Casimir inequalities for a spin-½ Heisenberg strip with three sites, one triangle and one pentagon per cell

Each cell n ∈ ℤ has spins aₙ, bₙ and cₙ of length ½ (ħ = 1), and

H = Σₙ [aₙ·bₙ + aₙ·aₙ₊₁ + aₙ·bₙ₊₁ + bₙ·cₙ + cₙ·aₙ₊₂].

Bound the ground-state energy per cell, e, in exact rationals by adding angular momenta.

Bounds and percentage ranges are rounded outwards (lower ends down, upper ends up), but a fraction's decimal after ≈ is rounded to the nearest. The gap and percentages come from the printed bounds.

Averaged over n, let x = ⟨aₙ·bₙ⟩, y = ⟨aₙ·aₙ₊₁⟩, z = ⟨aₙ·bₙ₊₁⟩, u = ⟨bₙ·cₙ⟩ and v = ⟨cₙ·aₙ₊₂⟩, so that e = x + y + z + u + v. A block here is two groups of spins, with one coupling inside each and one between them. The pairs in a group of total length A add up to [A(A + 1) − Σs(s + 1)]/2, and groups of lengths A ≥ B have a scalar product in [−B(A + 1), AB]. A block's lowest level is a linear inequality on the means, and a linear program combines these.

Single bonds give x ≥ −3/4, y ≥ −3/4, z ≥ −3/4, u ≥ −3/4 and v ≥ −3/4, so e ≥ −3/4 − 3/4 − 3/4 − 3/4 − 3/4 = −15/4 = −3.75.

Blocks of three spins:
- (a₁ + a₂ + b₂)² ≥ 3/4 (spin ½ or more) puts its three pairs' sum at or above (3/4 − 3×3/4)/2, so x + y + z ≥ −3/4 (the last optimum had −9/4).
- c₁·(b₁ + a₃) ≥ −½×(1 + 1), so u + v ≥ −1 (was −3/2).
Then e = (x + y + z) + (u + v) ≥ −3/4 − 1 = −7/4 = −1.75. An optimal point is x = −1/2, y = −1/2, z = 1/4, u = −1/2, v = −1/2. Such blocks of four, five or six gain nothing in x, y, z, u and v alone.

All two-group blocks of up to six among nine consecutive spins (ordered a₁, b₁, c₁, a₂, …), with 24 unknowns, give e ≥ −1.6801 from 18 inequalities, a separate certificate that is not printed.

From above, take products of blocks in which two groups at full length are coupled to their least total spin. The projection theorem gives the moments, and a bond between blocks has their product. Periods of 1, 2 and 3 cells were searched.
- Single spins, repeated every two cells: point a₁, b₁, c₂ up and c₁, a₂, b₂ down. Then x = 1/4, y = −1/4, z = −1/4, u = −1/4 and v = −1/4, so e ≤ −3/4 = −0.75.
- Pairs, repeated every two cells: couple a₁ with a₂ to a singlet, so that ⟨a₁·a₂⟩ = −3/4; likewise b₁ with c₁; likewise b₂ with c₂. Then x = 0, y = (−3/4 + 0)/2 = −3/8, z = 0, u = −3/4 and v = 0, so e ≤ −9/8 = −1.125.
- Up to five spins, repeated every two cells: couple a₁ + c₂ (spin 1) with b₂ to total spin ½, pointing up, so that, for example, ⟨a₁·b₂⟩ = −1/2, ⟨aᶻ₁⟩ = 1/3 and ⟨bᶻ₂⟩ = −1/6; likewise a₂ + c₃ with b₃, pointing down. Then x = 1/18, y = −1/9, z = −1/2, u = −1/2 and v = −1/9, so e ≤ −7/6 ≈ −1.1667.

Numerically, locally translation-invariant density matrices on 11 spins certify e ≥ −1.503 (0.7 s for the best cluster tried), and a matrix-product state of bond dimension 32 certifies e ≤ −1.421 (2 s). The gap between the rational bounds −1.6801 (from all two-group blocks) and −7/6 is 0.513, about 36% of |e| ≈ 1.421. By the numerical bounds, the rational lower bound's own error is 34 to 51% of that gap.

The matrix-product state has x = −0.274, y = −0.034, z = −0.232, u = −0.436 and v = −0.445 (uncertified). Its excess over −7/4 is the sum of each inequality's slack times its multiplier:

inequality | slack | multiplier | product
x + y + z ≥ −3/4 | 0.210 | 1 | 0.210
u + v ≥ −1 | 0.119 | 1 | 0.119

These products, from the rounded means, add up to 0.329.

With coupling J on the v bonds, e = x + y + z + u + Jv. Leaving out the uncoupled pairs, the inequalities above give:

J | optimal x, y, z, u, v | e ≥
0 to 1 | −1/4, −1/4, −1/4, −3/4, −1/4 | −3/2 − (1/4)J
1 to 4 | −1/4, −1/4, −1/4, −1/4, −3/4 | −1 − (3/4)J